Density-matrix conditions for a nine-site piece of the triangular lattice in the Hubbard model

The sites, with one orbital each, lie on a triangular grid:

 1   2   3       4   5
   6       7   8   9

The 11 nearest-neighbour bonds are 1–2–3, 4–5, 7–8–9, 1–6, 2–6, 3–7, 4–8, 4–9 and 5–9. The Hamiltonian is H = −t Σ hᵢⱼ + U Σ nᵢ↑nᵢ↓, where hᵢⱼ = Σσ (c†ᵢσ cⱼσ + h.c.) hops along a bond. Here t = 1 and U = 6, so energies are in units of t.

We bound E₀, the lowest energy of this finite lattice model with seven electrons and any spin, by minimizing ⟨H⟩ under conditions that every two-electron density matrix obeys. The dual solutions are verified in interval arithmetic.

Bounds are rounded outwards (lower ones down, upper ones up). Gaps, gains and their percentages come from the printed numbers.

The one-electron levels are −2.662, −2.209, −1.180, −0.135, 0.720, 1 (twice), 1.515 and 1.952, so seven free electrons leave an open shell, with one in the orbital at −0.135. The best determinant found gives E₀ ≤ −6.021 and a Lanczos vector of spin 1/2 over 10,584 determinants gives E₀ ≤ −7.713, a correlation energy of 1.692.

Averaged over spin rotations and the four permutations of the sites that preserve H, the one- and two-electron density matrices have 840 distinct entries, which fix ⟨H⟩ and are tied by ⟨Σnᵢ⟩ = 7 and ⟨c†c(Σnᵢ − 7)⟩ = 0. Condition D asks for ⟨A†A⟩ ≥ 0 for every combination A of products cc, which gives blocks of 45 singlet and 36 triplet pairs. Alone, it lets all 21 electron pairs take the ground state of two electrons with the one-body terms divided by 6. That energy is at least −0.8129 for a singlet and −0.8119 for a triplet, so E₀ ≥ 21×(−0.8129) = −17.0709. This puts 4.35 electrons in one orbital.

Q does the same for c†c†, and G for c†c less a constant, with 81 charge and 81 spin operators. T1 and T2 ask for ⟨A†A + AA†⟩ ≥ 0 with A made of ccc or of c†cc, in which three-electron terms cancel; T2 has 729 spin-½ and 324 spin-3/2 operators. Symmetry splits the blocks further.

conditions | largest block | seconds | E₀ ≥ | gap/correlation energy
DQ | 30 | 0.5 | −10.231 | 149%
DG | 51 | 1 | −8.508 | 47%
DQG | 51 | 1.1 | −8.322 | 36%
DQG + T1 | 126 | 3.5 | −8.048 | 20%
DQG + T2 terms within a bond | 51 | 1.1 | −8.265 | 33%
DQG + T2 terms on any two sites | 139 | 2.1 | −8.048 | 20%
DQG + T1 + T2 | 385 | 36 | −7.831 | 7.0%
DQG at Sᶻ = ½, without the spin average | 101 | 11 | −8.142 | 25%

The optima found violate the missing conditions by these lowest eigenvalues, for A with a unit vector of coefficients over distinct products of spin orbitals.

optimum | Q (singlet, triplet) | G (charge, spin) | T1 (spin ½, 3/2) | T2 (spin ½, 3/2)
D | −2.5, −2.5 | −8.4, −11 | −2.5, −2.5 | −11, −11
DQ | imposed | −0.28, −0.47 | −0.12, −0.069 | −0.49, −0.50
DG | −0.039, ≥ 0 | imposed | −0.068, −0.037 | −0.11, −0.047
DQG | imposed | imposed | −0.051, −0.028 | −0.079, −0.047
DQG + T1 | imposed | imposed | imposed | −0.040, −0.030

A most violated T2 operator at the DQG optimum has 3%, 54% and 43% of its weight on one, two and three sites. Of the 0.491 that T1 and T2 gain together, T1 alone brings 56% and T2 within bonds 12%. Taking one block out of DQG lowers its unrounded bound by 1.171 for D's singlets, 0.516 for G's spin block, 0.186 for Q's singlets, 0.046 for G's charge block and 0.016 for D's triplets, and by under 0.001 for Q's triplets. Some of the uncertified optimal moments compare with the symmetry-averaged trial state's as follows.

moment | DQ | DQG | all five | trial state
⟨n₁⟩ | 0.753 | 0.758 | 0.735 | 0.727
⟨n₂⟩ | 0.787 | 0.747 | 0.709 | 0.690
⟨n₃⟩ | 0.844 | 0.863 | 0.892 | 0.908
⟨n₄⟩ | 0.712 | 0.689 | 0.685 | 0.677
⟨n₅⟩ | 0.799 | 0.811 | 0.820 | 0.829
⟨n₁↑n₁↓⟩ | 0.007 | 0.027 | 0.033 | 0.034
⟨n₂↑n₂↓⟩ | 0.008 | 0.031 | 0.040 | 0.041
⟨n₃↑n₃↓⟩ | 0.018 | 0.027 | 0.041 | 0.044
⟨n₄↑n₄↓⟩ | 0.004 | 0.026 | 0.033 | 0.036
⟨n₅↑n₅↓⟩ | 0.006 | 0.021 | 0.029 | 0.033
⟨h₁₂⟩ | 1.000 | 0.956 | 0.998 | 1.021
⟨h₁₆⟩ | 1.284 | 1.105 | 1.136 | 1.161
⟨h₂₃⟩ | 0.802 | 0.737 | 0.703 | 0.663
⟨h₃₇⟩ | 1.203 | 0.958 | 0.958 | 0.977
⟨h₄₅⟩ | 0.923 | 0.853 | 0.824 | 0.817
⟨S₁·S₂⟩ | −0.385 | −0.189 | −0.176 | −0.175
⟨S₁·S₆⟩ | −0.650 | −0.307 | −0.301 | −0.306
⟨S₂·S₃⟩ | −0.257 | −0.140 | −0.106 | −0.084
⟨S₃·S₇⟩ | −0.582 | −0.359 | −0.384 | −0.435
natural occupation 3 | 1.889 | 1.646 | 1.639 | 1.622
natural occupation 4 | 0.778 | 0.821 | 0.907 | 0.988
natural occupation 5 | 0.111 | 0.296 | 0.324 | 0.344

As U varies, the first three rungs give these lower bounds.

U | best determinant | trial spin | E₀ ≤ | DQ | DG | DQG | last gap/correlation energy
−4 | −17.946 | 1/2 | −19.404 | −85.370 | −20.565 | −20.455 | 72%
1 | −10.909 | 1/2 | −11.015 | −11.371 | −11.064 | −11.051 | 34%
2 | −9.621 | 1/2 | −10.021 | −10.924 | −10.185 | −10.145 | 31%
4 | −7.454 | 1/2 | −8.605 | −10.463 | −9.084 | −8.976 | 32%
8 | −5.175 | 1/2 | −7.127 | −10.094 | −8.169 | −7.925 | 41%
16 | −4.043 | 1/2 | −6.021 | −9.855 | −7.592 | −7.249 | 62%